Ground state of 6 particles with the Yukawa repulsion exp(−r)/r in a 2D harmonic trap

6 identical classical particles move in 2 dimensions, each with the energy U = ρ²/2 at distance ρ from the centre. Each of the 15 pairs adds v = exp(−r)/r, with r the straight-line distance. Enclose the lowest energy E₀ over all configurations.

Bounds, including the cost of any other n, are rounded outwards (lower ones down, upper ones up). Gaps come from the printed bounds.

The tangent in r² at r = 1.5 gives v ≥ 0.33469 − 0.082641r² (rounded outwards). As Σ_pairs r² ≤ 6 Σρ², each particle is left with U − 0.495846ρ² ≥ 0, and E₀ ≥ 5.020. A regular 6-gon at ρ = 1.03 has the distances 1.03, 1.784, 2.06. Unrounded, they give v = 0.3466, 0.09415, 0.06187, with U = 0.53045, so E₀ ≤ 6.013.

The best of 600 numerical descents (5 mirror lines), with its particles grouped by ρ, and with distances and energies from the unrounded positions:
particles | ρ | azimuths φ (°) | nearest r | ΣU | Σv within
1 | 0 | – | 1.122 | 0 | 0
5 | 1.122 | 0 72 144 216 288 | 1.122 | 3.148402 | 1.290322
Pairs between rows add 1.450522. The total, verified and rounded up, gives E₀ ≤ 5.88925.

Let K(x, x′) = Σ_m K_m(ρ, ρ′) cos m(φ − φ′). If each K_m is a positive semidefinite form in a few functions of ρ, then Σ_ij K, with i = j included, is a sum of squares. Subtracting it and sharing the one-body terms among the pairs gives E₀ ≥ 15 min [v − 2K(x, x′) + W(x) + W(x′)] with W = [U − K(x, x)]/5. With functions adapted to the trial configuration above, a semidefinite program picks K at sampled positions, and the minimum is then bounded rigorously on small cells, and far out by the growth of U. Its dual, the relaxed optimum, is a pair distribution that no configuration need have. The table gives its (uncertified) particle count and mean ρ in zones cut midway between the rows above. Gaps are relative to 6a|v′(a)| = 3.71, with a = 1.12 the median nearest distance.
functions for m = 0, 1, … | relaxed optimum | lower bound | gap | seconds
2 1 1 | 0.57 at 0.06, 5.43 at 0.99 | 5.400 | 13% | 4.5
3 1 1 1 | 0.43 at 0.44, 5.57 at 0.96 | 5.464 | 11% | 5.6
4 2 2 2 1 1 | 0.99 at 0.03, 5.01 at 1.12 | 5.88899 | 0.0070% | 7.1

A harmonic costs nothing on a thin ring where its own sum vanishes. On the trial's largest row, the unrounded angles give Σ_ij cos m(φ − φ′) = 0, 0, 0, 0, 25 for m = 1 to 5. Most of the best kernel's gap of 0.00026 is lost in passing from sampled positions to whole cells.

The number n of particles with ρ < 0.5625 is 1 in the trial and 0.99 in the best kernel's relaxed optimum. Once n is fixed, pairs with two, one or no particles there can have separate minima. For n = 1 a new kernel gives 5 × 0.39468447 + 10 × 0.39156045 ≥ 5.88902. One more kernel is made for n = 0 and one for n = 2 to 6 together (19 s in all), and each n takes the best bound from any kernel, the earlier ones included:
n | E, at least
0 | 5.91582
1 | 5.88902
2 | 5.96423
3 | 6.09664
4 to 6 | 6.19193
Every ground state thus has n = 1, and any other n costs at least 0.026 more. In all, 5.88902 ≤ E₀ ≤ 5.88925, a gap of 0.0062% against the tangent's 23%.